Second-order bounds on the dipole moment μ_z of cyclopentadienethione

Cyclopentadienethione, C₅H₄S, is the planar ring C(S)–CH–CH–CH–CH, numbered 1 to 5 in that order, with S6 on C1. The ring atoms lie on a circle in the yz plane, with z pointing from its centre to C1 and numbers increasing from +z towards +y, and outside bonds are radial. Its bonds, and their symmetric copies, are C1–C2 = 1.48, C2–C3 = 1.36, C3–C4 = 1.48, C1–S6 = 1.63 and C–H = 1.09 Å. Ĥ is the Coulomb Hamiltonian of 6 π electrons (44 more are frozen) in 6 orbitals: π₁² π₂² π₃² of Hartree–Fock (RHF) in cc-pVDZ, and the 3 virtual π combinations closest to the STO-3G space. Its rounded integrals define a finite-basis problem, not the continuum one. Energies are in Eh, with totals counted from E(RHF) = −589.152 Eh. The Fock levels are π₁ −0.519 (23% on C1), π₂ −0.373 (51% on S6), π₃ −0.331 (33% each on C2 and C5), π₄ 0.067 (33% on S6), π₅ 0.330 (35% on C1) and π₆ 0.341 (33% each on C3 and C4). Percentages are uncertified weights of orbitals on atoms and, below, of vectors in excitations i → a of the RHF determinant (only the largest are listed).

ψ is the lowest of 95 ¹A₁ states (in C₂v), and A is the dipole moment μ_z, Σqz over all charges q, about the centre of nuclear charge (in D). Operators are projected on these states. Enclose ⟨A⟩ in ψ with a width quadratic in the error of the trial states φ: the normalized Møller–Plesset wavefunctions through a given order. A sharp floor under the second level may be used. Bounds are rounded outwards. Widths are taken from the printed bounds; other table entries, intermediate steps and diagnostics use unrounded values.

As exceptions, shares of the width and ratios quoted in the text come from the printed numbers. The bound s on the sine of φ's angle to ψ is rounded up.

The one-electron matrix of A has the rounded eigenvalues −9.27, −2, 2.63, 2.65, 8.66, 8.71, and the frozen electrons add −12.20. Filling the unrounded ones from either end with 3 pairs gives A₋ = −29.5 ≤ A ≤ A₊ = 27.9. The second ¹A₁ level (26% π₁ → π₄), rounded down, is β = 0.208. A verified Cholesky factorization of Ĥ − β plus a rank-one term proves that only ψ lies below it (this step needs the whole matrix, and is not timed below). Let E and a be the means in φ, r = (Ĥ − E)φ, σ = ‖r‖ and f = (A − a)φ. By Temple and Eckart, the sine of φ's angle to ψ is at most s = σ/√(σ² + (β − E)²).

For x ⊥ φ, subtracting [Ĥ, |x⟩⟨φ| − |φ⟩⟨x|] from A leaves ⟨A⟩ unchanged since ψ is an eigenstate (the hypervirial theorem). In φ, the mean becomes a′ = a − 2⟨r, x⟩ and the spread ρ = ‖f − Kx‖, where K is Ĥ − E projected off φ. Splitting ψ along and across φ then puts ⟨A⟩ between a′ ∓ 2sρ + s²(A∓ − a′ ∓ 2σ‖x‖), and solving Kx ≈ f removes the term linear in s.

Order 4 has E = −0.0761 and σ = 0.01879, so s = 0.01879/√(0.01879² + 0.2841²) ≈ 0.0660. It has a = −2.479, ‖f‖ = 6.987 and ⟨r, f⟩ = −0.0115. On f, K has mean 0.38021 and root mean square 0.39440, so the best multiple is x = (0.38021/0.39440²) f = 2.44 f, with ρ = 6.987×√(1 − (0.38021/0.39440)²) ≈ 1.86. With x minimizing ρ among m vectors f, Kf, …:
m | ms | ρ | ‖x‖ | a′ | 2sρ | lower | upper
0 | – | 6.99 | 0 | −2.479 | 0.922 | −3.6 | −1.4
1 | 2 | 1.86 | 17.1 | −2.423 | 0.245 | −2.79 | −2.04
2 | 5 | 0.752 | 19.2 | −2.398 | 0.0992 | −2.62 | −2.16
4 | 10 | 0.154 | 19.9 | −2.393 | 0.0203 | −2.54 | −2.23
8 | 14 | 0.00867 | 19.9 | −2.393 | 0.00114 | −2.52 | −2.25
16 | 18 | 3.99×10⁻⁵ | 19.9 | −2.393 | 5.27×10⁻⁶ | −2.52 | −2.25

At m = 8 the bounds are −2.393 − 0.00114 − 0.00435×(27.11 + 0.75) and −2.393 + 0.00114 + 0.00435×(30.29 + 0.75). The two terms in ρ are then 0.84% of the width, against 84% at m = 0. The last x is 81% π₂ → π₄ and 7.2% π₃ → π₆, and its largest contributions to a′ − a are 0.011 (π₂ → π₄), 0.0093 (π₁ π₂ π₃ → π₄² π₆) and 0.0088 (π₂ π₃² → π₄² π₅).

Diagonalization gives −2.3937, from which these errors are counted. Each row uses the first m within 15% of its best width, and the last column divides its width by 0.570, the distance from RHF's −2.964 to the uncertified true −2.394 (A₋ or A₊ marks a bound no better than that):
φ | dimension | σ | s | error of a | of the last a′ | width at m = 0 | m used | lower | upper | relative width
RHF | 1 | 0.229 | 0.741 | −0.57 | 0.26 | 57 | 1 | −29 | 26 | 96
order 1 | 31 | 0.105 | 0.367 | −0.53 | 0.061 | 20 | 4 | −6.9 | 2.7 | 17
order 2 | 89 | 0.0569 | 0.200 | −0.31 | 0.013 | 8.3 | 4 | −3.7 | −0.9 | 4.9
order 3 | 95 | 0.0327 | 0.115 | −0.17 | 0.0031 | 4.1 | 4 | −2.81 | −1.93 | 1.5
order 4 | 95 | 0.0188 | 0.0660 | −0.085 | 0.00072 | 2.2 | 8 | −2.52 | −2.25 | 0.47
order 6 | 95 | 0.00574 | 0.0202 | −0.019 | 2.1×10⁻⁵ | 0.59 | 8 | −2.406 | −2.380 | 0.046
order 8 | 95 | 0.00156 | 0.00549 | −0.0024 | −1.1×10⁻⁶ | 0.17 | 8 | −2.3946 | −2.3927 | 0.0033

From order 1 to order 8, s falls 67-fold, the plain width 120-fold and the corrected one 5100-fold. The RHF value, −2.96351, is first excluded by order 3, and order 8 proves that correlation in this space raises ⟨A⟩ by 0.5689 to 0.5709 D. ⟨A⟩ is negative, as order 2 is the first to prove. Of the uncertified shift, 0.570, changes of occupation (chiefly π₂ −0.098, π₃ −0.088, π₄ +0.127, π₅ +0.053 and π₆ +0.057) supply 0.039. The other 0.531 is off-diagonal, A_pq times the density matrix, with its largest terms from π₂–π₄ (2×5.43×0.0250 ≈ 0.27), π₃–π₆ (2×2.88×0.0253 ≈ 0.15) and π₄–π₅ (2×4.33×0.0110 ≈ 0.095).